Finite-size gap criteria for a 4-state chain with a matrix-product ground state

On an infinite chain with the states |0⟩, |1⟩, |2⟩, |3⟩, Ω has amplitudes ⋯A(s₁)A(s₂)⋯, where
A(0) = [[0,2], [0,0]]
A(1) = [[2,0], [0,0]]
A(2) = [[0,2], [−1,0]]
A(3) = [[2,0], [0,1]]
In H = Σhᵢ, each h projects 2 adjacent sites on the kernel of their density matrix in Ω. Bound the bulk gap Δ.

All bounds are rounded outwards (lower ones down, upper ones up). The percentage width comes from the printed bounds, as does the percentage after “at least”, which is rounded down.

The entries of A(s₁)A(s₂) give the 2-site states that occur in Ω:
(1,1): −2|02⟩ + 4|11⟩ + 4|13⟩ − 2|22⟩ + 4|31⟩ + 4|33⟩
(1,2): 2|03⟩ + 4|10⟩ + 4|12⟩ + 2|23⟩ + 4|30⟩ + 4|32⟩
(2,1): −2|21⟩ − 2|23⟩ − |32⟩
(2,2): −2|20⟩ − 2|22⟩ + |33⟩
They span 4 of 16 dimensions. Products of length 1 span all 2×2 matrices and 2 sites have exactly 4 zero-energy states. So on any longer stretch those differ only by their end indices, and Ω is the infinite chain's only one. The range of h is the orthogonal complement, spanned by these orthogonal vectors (squared norms in brackets):
φ₁ = |00⟩ (1)
φ₂ = |01⟩ (1)
φ₃ = |11⟩ − |13⟩ (2); φ₄ = |02⟩ + |20⟩ − |22⟩ (3); φ₅ = |11⟩ + |13⟩ − 2|31⟩ (6); φ₆ = 4|02⟩ + |11⟩ + |13⟩ − 2|20⟩ + 2|22⟩ + |31⟩ (27); φ₇ = 7|02⟩ − 14|11⟩ − 14|13⟩ + 10|20⟩ + 17|22⟩ − 14|31⟩ + 54|33⟩ (3942)
φ₈ = |10⟩ − |12⟩ (2); φ₉ = |03⟩ + |21⟩ − |23⟩ (3); φ₁₀ = |10⟩ + |12⟩ − 2|30⟩ (6); φ₁₁ = 4|03⟩ − |10⟩ − |12⟩ − 2|21⟩ + 2|23⟩ − |30⟩ (27); φ₁₂ = 7|03⟩ + 14|10⟩ + 14|12⟩ + 10|21⟩ + 17|23⟩ + 14|30⟩ − 54|32⟩ (3942)

H² is H plus anticommutators, and only those of overlapping terms can be negative. Projectors obey {h₁,h₂} ≥ −c(h₁ + h₂), where c² is the largest eigenvalue x < 1 of h₁h₂. Its distinct blocks with such an x above 0:
On the 31 states connected to |002⟩ h₁ and h₂ have ranks 23 and 23; (10658x − 4225)²(x − 1)¹⁷ = 0; x = 0.396
So c ≤ 0.63: H² ≥ (1 − 2c)H has coefficient −0.26 and fails.

Finite-size criteria. Let εₘ be the least nonzero level of m consecutive terms. Here ε₄ ≥ 0.2063, so for weights wⱼ the translates of (Σwⱼhⱼ)² sum to at least ε₄(Σwⱼ)²H/4, by Cauchy–Schwarz. That sum counts the products of terms n apart with weight qₙ = Σwⱼwⱼ₊ₙ. Compared with q₁H², it lacks only products of commuting terms, which are ≥ 0, and h² = h bounds its excess.
Knabe's flat weights: w = (1, 1, 1, 1), q = (4, 3, 2, 1), so 3H² + H ≥ (4²/4)·0.2063H, which is empty unless ε₄ > 1/4.
Gosset and Mozgunov's j(m + 1 − j): w = (2, 3, 3, 2), q = (26, 21, 12, 4), so 21H² + 5H ≥ (10²/4)·0.2063H, and Δ ≥ 0.0075.

The transfer map E(X) = ΣA(s)XA(s)ᵀ is [[8,8], [1,1]] on X₁₁,X₂₂ and [[2,−2], [−2,2]] on X₁₂,X₂₁. From x²(x − 4)(x − 9) = 0 its top eigenvalue is λ = 9, with left eigenvector L = diag(1, 1) and right R = diag(8, 1). The next in modulus is 4, so the correlation length is 1.23.

Upper bound. Superpose, with phases zˣ = e^(ikx), the states in which site x has B in place of A, where B(0) = 2e₁₁, B(1) = −2e₁₂, B(2) = 4e₁₁ + e₂₂, B(3) = −4e₁₂ + e₂₁ in matrix units eᵢⱼ. A term of H feels only the copies with B under it, and each φ contributes:
φ | N = ⟨φ|BA + zAB⟩ | tr(N†LNR)/‖φ‖²
φ₁ | 4e₁₂ | 16
φ₂ | 4e₁₁ | 128
φ₃ | (2+4z)e₁₂ | 10 + 8 cos k
φ₄ | 4e₁₂ + (1+2z)e₂₁ | 56/3 + (32/3) cos k
φ₅ | (−2−4z)e₁₂ − 4e₂₁ | 74/3 + (8/3) cos k
φ₆ | (14−4z)e₁₂ − 4ze₂₁ | 340/27 − (112/27) cos k
φ₇ | (56−160z)e₁₂ + (63−34z)e₂₁ | 34868/1971 − (26096/1971) cos k
φ₈ | (−2−4z)e₁₁ | 80 + 64 cos k
φ₉ | 4e₁₁ + (−1−2z)e₂₂ | 133/3 + (4/3) cos k
φ₁₀ | (2+4z)e₁₁ − 4e₂₂ | 88/3 + (64/3) cos k
φ₁₁ | (14−4z)e₁₁ + 4ze₂₂ | 1712/27 − (896/27) cos k
φ₁₂ | (56−160z)e₁₁ + (−63+34z)e₂₂ | 235013/3942 − (73822/1971) cos k
The sum 73629/146 + (1458/73) cos k, over λ²tr(LR) = 729, is the energy per site: 105/146 at k = 0. Copies 0,1,2,3 sites apart overlap by 7/3, 26/27, 104/243, 416/2187, and the Fourier sum of all overlaps is the squared norm per site, 29/5. So Δ ≤ 0.124. The single mode Σₓe^(ikx)(Oₓ − ⟨O⟩)Ω with O = |2⟩⟨1| and k = 0 gives 0.343. Optimizing B on 1, 2, 3, 4 sites (12, 48, 192, 768 parameters, 3 s) gives Δ ≤ 0.123810, 0.123810, 0.123810, 0.123810 at k = 0.

The lower bounds from each length follow, except Knabe's, which is never positive. A semidefinite program also finds a γ for which H² − γH splits into positive m-term pieces and positive distant products, so Δ ≥ γ.
m | largest matrix | εₘ ≥ | Gosset–Mozgunov | unknowns in the program | γ | seconds
2 | 31 | 0.3703 | none | 32 | 0.123809 | 0.05
3 | 127 | 0.2572 | none | – | not run | 0.01
4 | 511 | 0.2063 | 0.0075 | – | not run | 0.3

So 0.123809 ≤ Δ ≤ 0.123810, a width of under 0.001% of the upper bound. The level ε₄ exceeds Δ by at least 66%.

Multiplying A(3) by t and rebuilding h gives these brackets, from γ on 2 terms and B on 3 sites:
t | correlation length | Δ
1/3 | 1.03 | 0.168 to 0.194
1/2 | 1.08 | 0.168 to 0.178
1 | 1.23 | 0.123 to 0.124
2 | 1.39 | 0.0561 to 0.0678
3 | 1.43 | 0.0247 to 0.0512